Exactly solvable pieces for the spin-1/2 Heisenberg model on the Cairo pentagonal lattice, J = (1, 1)

Spins 1/2 sit on the infinite Cairo pentagonal lattice (the dual of the tiling 3².4.3.4). Its 2D cell has six sites (A1, A2, B1 to B4), and B2(0,−1) is B2 shifted by (0,−1) cells. Each cell's ten bonds form two symmetry classes:
class 1, J₁ = 1: A1–B1, A1–B2(0,−1), A1–B3, A1–B4, A2–B1(1,0), A2–B2, A2–B3, A2–B4(1,1) (making a connected net)
class 2, J₂ = 1: B1–B2, B3–B4(1,0) (making dimers)
H = Σ J Sᵢ·Sⱼ counts each bond once, with ħ = 1. Bound the ground-state energy per site, e.

Decimal bounds are rounded outwards (lower ones down, upper ones up). Gaps and percentages come from the printed numbers.

Let cₖ be the mean of ⟨S·S⟩ over class k. The classes have 4/3 and 1/3 bonds per site, so e = (4/3)c₁ + (1/3)c₂. An operator inequality on a small piece, averaged over its symmetry copies, constrains c₁ and c₂ in any state. Minimizing e under such constraints gives a lower bound. A piece's sites are numbered as listed, and a sum of spins shares its letter with its quantum number.

Single bonds allow −3/4 ≤ c₁, c₂ ≤ 1/4, so e ≥ −5/4, with the optimum c = (−3/4, −3/4).

Stars.
(a) On the three-arm star {B1, A1, B2, A2(−1,0)}, K = S₂+S₃+S₄ and T = S₁+K give S₁·K = (1/2)T(T+1) − (1/2)K(K+1) − 3/8, with minimum −5/4 at (K, T) = (3/2, 1) (next −3/4 at (1/2, 0), then 1/4 at (1/2, 1)). Its bonds 1–2, 1–4 (class 1) and 1–3 (class 2) give 2c₁ + c₂ ≥ −5/4, which the last optimum's −9/4 violates.
(b) On the four-arm star {A1, B1, B3, B4, B2(0,−1)}, K = S₂+S₃+S₄+S₅ and T = S₁+K give S₁·K = (1/2)T(T+1) − (1/2)K(K+1) − 3/8, with minimum −3/2 at (K, T) = (2, 3/2) (next −1 at (1, 1/2), then 0 at (0, 1/2)). Its four bonds of class 1 give 4c₁ ≥ −3/2, which the last optimum's −3 violates.
By (a) and (b), e = (1/3)(2c₁ + c₂) + (1/6)(4c₁) ≥ −5/12 − 1/4 = −2/3, now at c = (−3/8, −1/2).

Trial states give upper bounds.
Point the spins in a plane, with A1 at 0°, A2 at 90°, B1 at 135°, B2 at 315°, B3 at 225°, B4 at 225°, and turn them by 180° and 180° per cell along the two axes. Then c₁ = (1/4)cos 135° and c₂ = (1/4)cos 180°, so e ≤ −0.3190.
Put B1, B2, B3 and B4 down and A1 and A2 up in every cell. Then 8 of 8 and 0 of 2 bonds are antiparallel, so c = (−1/4, 1/4) and e ≤ −1/4 = −0.25.
On each antiparallel bond, with i up and j down, now apply exp(−2iθ SˣᵢSʸⱼ), and write s = sin θ, u = cos θ. These gates commute, and a partner of spin S shortens a site's mean spin by u^(2S). Summing 2S over a site's partners gives m = 4 (A1, A2) and 2 (B1, B2, B3, B4). With g = uᵐ⁻¹, a gated bond's ⟨S·S⟩ is multiplied by gᵢgⱼ + s(gᵢ + gⱼ), and any other's by u^(2S) for each partner that its ends don't share:
  c₁ = −(1/4)u⁴ − (1/4)su − (1/4)su³
  c₂ = (1/4)u⁴
At s = 0.41, c ≈ (−0.34428, 0.17301) and e ≤ −0.4013.
Or isolate the bonds {A1, B4}, {A2, B3} and {B1, B2}, repeated in every cell. Rotation-averaged ground states make all other bonds vanish. So e ≤ (−3 × 3/4)/6 = −3/8 = −0.375.

Each row keeps the pieces above it, except in the last column. Gaps run from the exact fractions above to the −0.4013 of the gated state, relative to its magnitude.
pieces added | inequalities kept for these pieces (the strongest for each left side) | e ≥ | gap | e ≥ from these and single bonds
single bonds | 4 | −1.2500 | 211% | −1.2500
stars | 3 | −0.6667 | 66% | −0.6667
Of the inequalities kept in all rows together, one isn't printed above, as no bound in the table needs it.

So −0.6667 ≤ e ≤ −0.4013. The gated state leaves slack 0.7345 in (a) and 0.1229 in (b). Multiplied by 1/3 and 1/6, that is 92% and 8% of the gap of 0.2654. With e ≤ −0.4013, the inequalities above force −0.375 ≤ c₁ ≤ −0.113.